Onsager's lower bound for Bi¹⁸⁺

The bismuth ion Bi¹⁸⁺ has 65 electrons and a fixed nucleus, with H = Σᵢ(−½∇ᵢ² − 83/rᵢ) + W (continuum, nonrelativistic, atomic units), where W sums 1/rᵢⱼ over 2080 pairs. Bound its lowest energy E by replacing W with a one-electron potential.

Bounds are rounded outwards (lower ones down, upper ones up). Gaps and percentages come from the printed numbers.

The Hartree–Fock determinant [Kr] 4d¹⁰ 4f¹⁴ 5s² 5p³ ⁴S° gives E ≤ −19982. Its repulsion, 6624, is a spherical Hartree energy of 6976 less X = 352 for exchange and self-interaction. Dropping W leaves hydrogenic shells with 2, 8, 18, 32 and 5 electrons, so E ≥ −83²(2/2 + 8/8 + 18/18 + 32/32 + 5/50) ≥ −28245.

Smear each electron into a unit cloud ∝ exp(−|x − xᵢ|²/s²). By Newton's theorem two clouds repel by at most 1/rᵢⱼ, and the 65 clouds minus any screening charge σ have positive Coulomb energy, a square that we drop. If σ is a sum of Gaussians with charges q and radii a,

W ≥ Σᵢu(rᵢ) − D,  u(r) = Σq erf(r/√(a² + s²))/r − 1/(√(2π)s),  D = ΣΣqq′/√(π(a² + a′²)).

The electrons are now independent, so E is at least the sum of the 65 lowest levels of −½∇² − 83/r + u, less D. One Gaussian, with q = 53, a = 0.19 and s = 0.055, makes u = 53 erf(r/√0.039125)/r − 1/(0.055√(2π)) and D = 53²/(0.19√(2π)) ≤ 5898.05. Sturm counts bound the levels from below, per electron: 1s² −3150.53, 2s² −580.87, 2p⁶ −576.78, 3s² −151.20, 3p⁶ −144.78, 3d¹⁰ −130.60, 4s² −60.75, 4p⁶ −57.14, 4d¹⁰ −49.55, 4f¹⁴ −37.49, 5s² −36.51, 5p³ −34.92, so E ≥ −15063.04 − 5898.05 ≥ −20962.

Mean radii run from 0.018 to 0.88, so let each electron take, at each r, the allowed s that makes u largest. Each row refits the parameters (the first four rows start from the later ones), and its gap is measured from −19982.

Gaussians in σ | total charge | allowed widths | E ≥ | gap | gap/X | seconds
1 | 53 | 0.055 | −20962 | 980 | 2.78 | 0.5
5 | 65.08 | 0.045 | −20636 | 654 | 1.86 | 0.5
5 | 64.9 | 0.027, 0.085 | −20426 | 444 | 1.26 | 0.7
5 | 65.1 | 0.021, 0.048, 0.11 | −20373 | 391 | 1.11 | 0.8
1 | 52.5 | all | −20779 | 797 | 2.26 | 0.4
2 | 61.9 | all | −20360 | 378 | 1.07 | 0.5
3 | 63.8 | all | −20325 | 343 | 0.974 | 1
4 | 64.2 | all | −20322 | 340 | 0.966 | 2
5 | 65 | all | −20321 | 339 | 0.963 | 2

Of the first row's gap, more Gaussians alone remove 33%, free widths alone 19%, and both 65%.

With the single width 0.045, (q, a) = (0.78, 0.048), (5.1, 0.056), (15.8, 0.12), (31.9, 0.32), (11.5, 0.63) gives D ≤ 6569.89 and, per electron, the lower bounds 1s² −3092.76, 2s² −547.60, 2p⁶ −537.41, 3s² −145.21, 3p⁶ −137.51, 3d¹⁰ −120.13, 4s² −48.73, 4p⁶ −45.05, 4d¹⁰ −37.54, 4f¹⁴ −27.01, 5s² −25.26, 5p³ −23.84, so E ≥ −14065.30 − 6569.89 ≥ −20636.

The last row's (q, a) = (1.5, 0.017), (5.3, 0.046), (15.1, 0.12), (32.9, 0.32), (10.2, 0.66) gives D ≤ 6879.53 (the unrounded sum of self-energies near 52.8, 244, 758, 1349, 62.9 and cross terms near 183, 211, 174, 26.1, 703, 609, 92.2, 1640, 259, 516). At a few radii, with one term for each Gaussian and the smeared electron's self-energy last, adding the terms as rounded:

r | best s | u(r) | screened charge 83 − ru
0.01 | 0.012 | 75 + 124 + 141 + 116 + 17 − 33 = 440 | 78.6
0.03 | 0.018 | 46 + 108 + 138 + 115 + 17 − 22 = 402 | 70.9
0.1 | 0.038 | 15.0 + 52.1 + 111.6 + 111.6 + 17.3 − 10.5 = 297.1 | 53.3
0.3 | 0.089 | 5.0 + 17.7 + 50.1 + 87.6 + 16.2 − 4.5 = 172.1 | 31.4
1 | 0.35 | 1.50 + 5.30 + 15.10 + 32.81 + 9.60 − 1.14 = 63.17 | 19.8

Its lowest levels, beside those of the bare nucleus:

subshell | electrons | −83²/2n² | level ≥ | running sum
1s | 2 | −3445 | −3019.72 | −6039.44
2s | 2 | −861 | −527.92 | −7095.28
2p | 6 | −861 | −510.89 | −10160.62
3s | 2 | −383 | −139.69 | −10440.00
3p | 6 | −383 | −131.25 | −11227.50
3d | 10 | −383 | −115.13 | −12378.80
4s | 2 | −215 | −43.76 | −12466.32
4p | 6 | −215 | −39.93 | −12705.90
4d | 10 | −215 | −32.72 | −13033.10
4f | 14 | −215 | −22.79 | −13352.16
5s | 2 | −138 | −18.61 | −13389.38
5p | 3 | −138 | −17.08 | −13440.62

So E ≥ −13440.62 − 6879.53 ≥ −20321, and the gap of 339 is 1.7% of the upper bound's size and 5.1% of the repulsion. Deleting each Gaussian in turn, without refitting, costs 52, 312, 1061, 1610 and 67.

Evaluating each step in the determinant splits the gap (uncertified):

source | first row | last row
smearing | 416 | 147
square: clouds about their mean | 249 | 188
square: that mean minus σ | 260 | 1
the rest: orbital relaxation, mesh and rounding | 55 | 3

The hole energy, u minus the potential of σ, stands in for exchange. Per electron:

orbital | ⟨r⟩ | s there | exchange | hole energy | ratio
1s | 0.018 | 0.014 | −29.1 | −44.3 | 1.5
2s | 0.077 | 0.032 | −12.1 | −20.9 | 1.7
2p | 0.065 | 0.028 | −12.0 | −23.3 | 1.9
3s | 0.19 | 0.061 | −6.12 | −11.1 | 1.8
3p | 0.18 | 0.058 | −5.99 | −11.7 | 2.0
3d | 0.16 | 0.053 | −5.82 | −12.3 | 2.1
4s | 0.42 | 0.12 | −3.25 | −5.87 | 1.8
4p | 0.42 | 0.12 | −3.09 | −5.91 | 1.9
4d | 0.42 | 0.12 | −2.80 | −5.82 | 2.1
4f | 0.42 | 0.12 | −2.38 | −5.56 | 2.3
5s | 0.85 | 0.28 | −1.04 | −2.56 | 2.5
5p | 0.88 | 0.30 | −1.04 | −2.47 | 2.4

Summed over the determinant's electrons, hole energies overshoot exchange by 30, 85, 109, 97 and 7.3 in shells n = 1, 2, 3, 4 and 5. The gap is 21 times the 5p orbital's binding energy, 16.4, far too coarse for ionization energies.